The quadrupole moment Θ_zz of CdH₂ from energy bounds alone

CdH₂ is linear, in the order H–Cd–H along z. It has Cd–H = 1.68 Å. Ĥ is the Coulomb Hamiltonian of 4 electrons (18 more are frozen) in 18 orbitals: 3σg² 2σu² of Hartree–Fock (RHF) in def2-TZVP (whose core potential replaces a further 28 electrons, not counted in the labels), and the span of their 16 most occupied MP2 natural virtuals. Its rounded integrals define a finite-basis problem, not the continuum one. Energies are in mEh, with totals counted from E(RHF) = −167.988 Eh. The lowest Fock levels are 3σg −438, 2σu −386, 2πu 193, 4σg 224, 3σu 342 and 5σg 347. Percentages are uncertified weights of vectors in excitations i → a of the RHF determinant (only the largest are listed).

ψ is the lowest of 1361 ¹Ag states (in D₂h), and A is the quadrupole moment Θ_zz, ½Σq(3z² − r²) over all charges q, about the centre of nuclear charge (in ea₀²). Operators are projected on these states. Enclose ⟨A⟩ in ψ from the concavity of the lowest energy of Ĥ + λA, using a sharp floor under the second level and these trial states, found anew at each λ in fixed orbitals: Ritz vectors in the Hartree–Fock determinant's Krylov spaces. Bounds are rounded outwards. Widths are taken from the printed bounds; other table entries, intermediate steps and diagnostics use unrounded values.

As exceptions, the worked example's bounds on ⟨A⟩, its δ, each λ* and ratios quoted in the text come from the printed numbers. The Ritz bound U is rounded up, and Temple's L down.

Shell by shell, RHF gives 18.597 (nuclei and frozen electrons) − 2×4.244 (3σg) − 2×8.685 (2σu) ≈ −7.26. A's spectrum lies between A₋ = −50.1 and A₊ = 28.1. With ψ as a trial state, the lowest ¹Ag level of Ĥ + λ(A + 7) obeys E₀(λ) ≤ E₀(0) + λ(⟨A⟩ + 7). So ⟨A⟩ is enclosed by a Ritz bound U ≥ E₀(0) and Temple's L = E − σ²/(β − E) ≤ E₀(±λ), where E and σ are a trial state's mean energy and spread. β is the second level (at λ = 0, 75% 3σg → 4σg) rounded down, and is proved by an untimed Cholesky factorization after lifting the lowest state. λ is in mEh per ea₀².

Krylov 6 (6 functions) has U = −54.73. At λ = 2, L = −55.721 − 20.942²/(331 + 55.721) ≈ −56.86, so ⟨A⟩ ≥ −7 + (−56.86 + 54.73)/2 ≈ −8.1. At λ = −2, L = −55.703 − 29.772²/(325 + 55.703) ≈ −58.04, so ⟨A⟩ ≤ −7 + (−54.73 + 58.04)/2 ≈ −5.3.
λ | E | σ | β | L | ⟨A⟩
−10 | −78.85 | 55.8 | 295 | −87.20 | ≤ −3.7
−5 | −60.83 | 40.7 | 317 | −65.22 | ≤ −4.9
−2 | −55.70 | 29.8 | 325 | −58.04 | ≤ −5.3
−1 | −54.97 | 26.5 | 327 | −56.81 | ≤ −4.9
−0.5 | −54.79 | 25.0 | 328 | −56.43 | ≤ −3.6
0 | −54.74 | 23.7 | 329 | −56.21 | –
0.5 | −54.80 | 22.6 | 329 | −56.14 | ≥ −9.9
1 | −54.98 | 21.8 | 330 | −56.22 | ≥ −8.5
2 | −55.72 | 20.9 | 331 | −56.86 | ≥ −8.1
5 | −60.90 | 25.0 | 329 | −62.51 | ≥ −8.6
10 | −80.03 | 44.0 | 315 | −84.95 | ≥ −10.1

Summed over excited states, the uncertified curvature −E₀″(0) is χ = 2×7.03²/384 (75% 3σg → 4σg) + 2×2.43²/528 (87% 2σu → 3σu) + 2×7.16²/598 (40% 2σu → 4σu) + 2×3.19²/715 (36% 2σu → 4σu) + … ≈ 0.520. If the uncertainty δ = U − L(0) = 1.48 and χ stayed constant, ±λ would give a width of 2δ/λ + χλ, which is least, 2.5, at λ* = √(2.96/0.520) ≈ 2.4. Of the actual 2.8, rounding aside, about 49% comes from the errors of L, 38% from curvature and the rest from the error of U. Upper bounds E cannot replace L: doing so at λ = ±0.2 would claim [−7.054, −6.956], and miss the true −6.900.

For each trial space, trying round λ in a range set by λ*, the excitation gap and A's spread, and with the width in units of 0.360, the distance from RHF's −7.260 to the uncertified true −6.900:
trial | dimension | ms each | δ | λ* | best λ tried | lower | upper | width
RHF | 1 | <0.1 | 310 | 35 | ±20 | −42 | A₊ | 190
Krylov 2 | 2 | 2 | 71 | 17 | ±10 | −20 | 6 | 72
Krylov 4 | 4 | 4 | 9.0 | 5.9 | ±5 | −10.2 | −2.9 | 20
Krylov 6 | 6 | 5 | 1.5 | 2.4 | ±2 | −8.1 | −5.3 | 7.8
Krylov 8 | 8 | 7 | 0.51 | 1.4 | ±1 | −7.6 | −5.9 | 4.7
Krylov 12 | 12 | 10 | 0.029 | 0.33 | ±0.5 | −7.09 | −6.70 | 1.1
Krylov 16 | 16 | 14 | 0.00065 | 0.050 | ±0.05 | −6.926 | −6.874 | 0.14

From Krylov 6 to Krylov 16, δ shrinks 2300-fold and the width 54-fold. The RHF value, −7.2598, is first excluded by Krylov 12, and Krylov 16 proves that correlation in this space raises ⟨A⟩ by 0.333 to 0.386 ea₀². ⟨A⟩ is negative, as Krylov 4 is the first to prove. Of the uncertified shift, 0.360, changes of occupation (chiefly 3σg −0.038, 2σu −0.047, 2πu +0.017, 4σg +0.032 and 4σu +0.009) supply 0.169. The other 0.191 is off-diagonal, A_pq times the density matrix, with its largest terms from 3σg–4σg (2×5.98×0.0236 ≈ 0.28), 2σu–4σu (2×5.45×(−0.0150) ≈ −0.16) and 2σu–3σu (2×2.67×0.0157 ≈ 0.084).

Varying Cd–H, with new orbitals but λ kept near its best value above, Krylov 16 gives:
Cd–H | RHF value | β − U | δ | λ | lower | upper
1.50 Å | −6.34 | 445 | 0.00026 | ±0.05 | −6.078 | −6.048
1.68 Å | −7.26 | 384 | 0.00065 | ±0.05 | −6.926 | −6.874
2.00 Å | −9.34 | 273 | 0.0037 | ±0.1 | −8.63 | −8.45
2.30 Å | −11.63 | 178 | 0.057 | ±0.2 | −10.04 | −9.14
2.70 Å | −14.77 | 95 | 2.1 | ±0.2 | −19 | 3

So ⟨A⟩ falls at each step up to 2.30 Å.